Saturation field of competing exchange on the pendant-spin star lattice, J = (1, 1, −3)

Spins 1/2 sit on the infinite star lattice with one extra site hanging from every site. Its 2D cell has twelve sites (A1 to A6, B1 to B6), and A6(0,−1) is A6 shifted by (0,−1) cells. Each cell's 15 bonds form three symmetry classes:
class 1, J₁ = 1: A1–A2, A1–A4, A2–A4, A3–A5, A3–A6, A5–A6 (making triangles)
class 2, J₂ = 1: A1–A6(0,−1), A2–A3, A4–A5(−1,0) (making dimers)
class 3, J₃ = −3: A1–B3, A2–B1, A3–B2, A4–B4, A5–B5, A6–B6 (to the pendant sites, making dimers)
H = Σ J Sᵢ·Sⱼ − h Σ Sᶻᵢ counts each bond once, with ħ = 1. Bound h*, the least h at which the fully polarized state is a ground state.

Bounds are rounded outwards (lower ones down, upper ones up). Gaps come from the printed bounds.

Let p₁, p₂, p₃ average the singlet projector Π = 1/4 − S·S by class, and n average ν = 1/2 − Sᶻ. A cell's energy exceeds the polarized state's by −6p₁ − 3p₂ + 18p₃ + 12hn. Since 0 ≤ Πᵢⱼ ≤ νᵢ + νⱼ, and the antiferromagnetic couplings sum to 3 at A1 and 0 at B1, h* ≤ 3.

Give a magnon, or one flipped spin, the amplitudes u = −2, 2, −2, 0, 0, 2, 1, −1, −1, 0, 0, 1 on A1, A2, A3, A4, A5, A6, B1, B2, B3, B4, B5, B6 in every cell. A bond's Π is then (Δu)²/2, and by class Σ(Δu)² is 4 × 2² + 2 × 4² = 48, 2 × 4² = 32 and 4 × 1² = 4. So h* ≥ (48 + 32 − 3 × 4)/(2 × 20) = 17/10 = 1.7.

This optimized state lies below the polarized one for h under its entry, by interval arithmetic.
state | h* ≥
one magnon, with Bloch phases (0°, 0°) per cell | 1.702
A search for compact bound states of two, three or four magnons found none that beats one magnon.

Spread the coefficients of −6p₁ − 3p₂ + 18p₃ + 12hn over a cluster to make an operator W, perhaps with added terms whose weights cancel over equivalent places. If W ≥ 0, then summing its symmetry copies shows that no state lies below the polarized one, so h* ≤ h. Here is one of 10 clusters tried with tuned weights, the best trade-off of bound and simplicity in its size range:
I, A1 with three of its four neighbours and one further site: A1, A6(0,−1), B6(0,−1), A2, A4
The table has the best h at which a search by Newton's method certified each, to 0.001, with the number of free weights in brackets.
cluster | sites | equal weights | tuned weights | added pair terms | added three-site terms | gap relative to 1.702 | seconds
I | 5 | 2.902 | 1.703 (3) | 1.703 (5) | 1.703 (6) | 0.059% | 0.3

At h = 1.71, number the sites of I from 1 to 5 and share out these weights evenly:
Π, class 1, total −6: −4 over 1–4, 1–5; −2 over 4–5
Π, class 2, total −3: −3 over 1–2
Π, class 3, total 18: 18 over 2–3
ν, A sites, total 10.26: 6 over 1; −1.8 over 2; 6.06 over 4, 5
ν, B sites, total 10.26: 10.26 over 3
With 1 to 5 flipped spins, W's lowest levels are 0.0034, 0.76, 4.6, 10, 21. Interval Cholesky factorization proves W ≥ 0.0033 outside the polarized state, where it vanishes, so h* ≤ 1.71. The table's 1.703 comes from a separate certificate at that h, with the weights tuned to seven decimals.

The best upper bound is the table's entry for I with tuned weights, whose certificate isn't printed. So 1.702 ≤ h* ≤ 1.703. The two sides are only 0.001 apart.